Ground-state bootstrap of two coupled Kerr oscillators with two-photon driving

Bosonic modes a and b have, with no cut-off on the number of quanta,
  H = a†²a² − 0.5(a†² + a²) + b†²b² − 0.5(b†² + b²) − 2(a†b† + ab).
Bound its lowest eigenvalue E₀ on both sides.

Bounds, including derived ones, are rounded outwards (lower ones down, upper ones up). Widths and growth factors come from the printed numbers, and keep two significant digits.

Means are taken in a ground state, averaged over (a, b) → (−a, −b), (a, b) → (b, a) and complex conjugation, so they are real. The equations of motion are
  [a, H] = 2a†a² − a† − 2b†
  [b, H] = 2b†b² − 2a† − b†
Stationarity, ⟨[O, H]⟩ = 0, gives
  O = a²: 4⟨a†a³⟩ + 2⟨a²⟩ − 2⟨a†a⟩ − 4⟨b†a⟩ − 1 = 0
  O = ab: 2⟨a†a²b⟩ + 2⟨b†ab²⟩ − 2⟨a†a⟩ − 2⟨b†a⟩ − 2⟨b†b⟩ − 2 = 0
  O = b²: 4⟨b†b³⟩ − 4⟨b†a⟩ + 2⟨b²⟩ − 2⟨b†b⟩ − 1 = 0
No operator lowers the ground energy, so ⟨O†[H, O]⟩ ≥ 0:
  O = a: −2⟨a†²a²⟩ + ⟨a²⟩ + 2⟨ab⟩ ≥ 0
  O = a†: 2⟨a†²a²⟩ − ⟨a²⟩ + 4⟨a†a⟩ − 2⟨ab⟩ ≥ 0
  O = a†a: 2⟨a²⟩ + 2⟨ab⟩ ≥ 0
  O = a†b: 2⟨a†²b†a²b⟩ − 2⟨a†b†²ab²⟩ + 2⟨a†a²b⟩ − ⟨b†a²b⟩ + ⟨a†ab²⟩ + 4⟨a†b†ab⟩ − 2⟨b†ab²⟩ − 2⟨b†²b²⟩ + 4⟨ab⟩ + ⟨b²⟩ ≥ 0

For a short certificate, H equals −5.55 + v†Gv, where the positive pivots of G's Gaussian elimination show that it is a sum of squares:
  v = (b², ab, a², b†b, b†a, a†b, a†a, 1), G = [0.3627, 0.0321, 0.0984, 0, 0, −0.1497, 0.0505, −0.5; 0.0321, 0.8465, 0.0321, 0.1497, −0.0505, −0.0505, 0.1497, −2; 0.0984, 0.0321, 0.3627, 0.0505, −0.1497, 0, 0, −0.5; 0, 0.1497, 0.0505, 0.6373, −0.2539, 0.2218, −0.57645, −0.39525; 0, −0.0505, −0.1497, −0.2539, 0.1532, −0.0984, 0.2218, 0.2539; −0.1497, −0.0505, 0, 0.2218, −0.0984, 0.1532, −0.2539, 0.2539; 0.0505, 0.1497, 0, −0.57645, 0.2218, −0.2539, 0.6373, −0.39525; −0.5, −2, −0.5, −0.39525, 0.2539, 0.2539, −0.39525, 5.55], pivots ≈ 0.36, 0.84, 0.34, 0.60, 0.0012, 0.0024, 0.0041, 0.021
So E₀ ≥ −5.55.

By themselves, squares O†O with O above degree 2 add nothing, since their leading terms can't cancel. They count in the rows that impose both ⟨O†O⟩ ≥ 0 and ⟨O†[H, O]⟩ ≥ 0. The table has the least and greatest ⟨H⟩ that the constraints allow, for all O up to a degree, from exactly checked semidefinite duals. The width between them is relative to 0.915, the best upper bound's gain over the best coherent state, whose energy is about −4.5.

constraints | free moments | lower | upper | width | seconds
squares only | 15 | −5.443 | none | — | 0.04
both, degree 2 | 21 | −5.438 | −2.776 | 2.9 | 0.07
both, degree 3 | 44 | −5.428 | −5.266 | 0.18 | 0.2
both, degree 4 | 78 | −5.4148504 | −5.369 | 0.050 | 1
both, degree 5 | 125 | −5.414845115 | −5.4148440 | 1.2×10⁻⁶ | 11

A trial state with 30 oscillator states a mode gives E₀ ≤ −5.414845114. With constraints left out at degree 4, each bound's distance from the opposite end of the best interval, [−5.414845115, −5.414845114], grows by the factor in brackets:

restriction | lower | upper
O above degree 2 only annihilates | −5.435 (×3800) | −4.700 (×16)
O above degree 2 has at most one creation operator | −5.4165 (×310) | −5.314 (×2.2)
no O above degree 2 mixes modes | −5.427 (×2300) | −4.367 (×23)
⟨O†[H, O]⟩ ≥ 0 only to degree 3, stationarity kept | −5.4148522 (×1.3) | −5.369 (×1.0)
⟨O†O⟩ only to degree 3 | −5.41559 (×140) | −5.338 (×1.7)

With ⟨H⟩ at most the trial state's energy, the constraints bound other means, beside uncertified values.

mean of | certified at degree 4 | an optimum with squares only
a†a | [1.63524, 1.63527] | 1.64
a†²a² | [2.10396, 2.10403] | 2.13
a†² + a² | [2.49947, 2.49956] | 2.52
a†b + b†a | [2.71566, 2.71577] | 2.73
a†b† + ab | [3.56164, 3.56167] | 3.59
a†b†ab | [3.20328, 3.20332] | 3.26

The best coherent state, rounded to a = 1.2 and b = 1.2, gives E₀ ≤ −4.492. The ratio ⟨a†²a²⟩/⟨a†a⟩² is in [0.7867, 0.7869], so the number distribution is narrower than Poisson's. The covariance of a†a and b†b is positive, in [0.52917, 0.52932].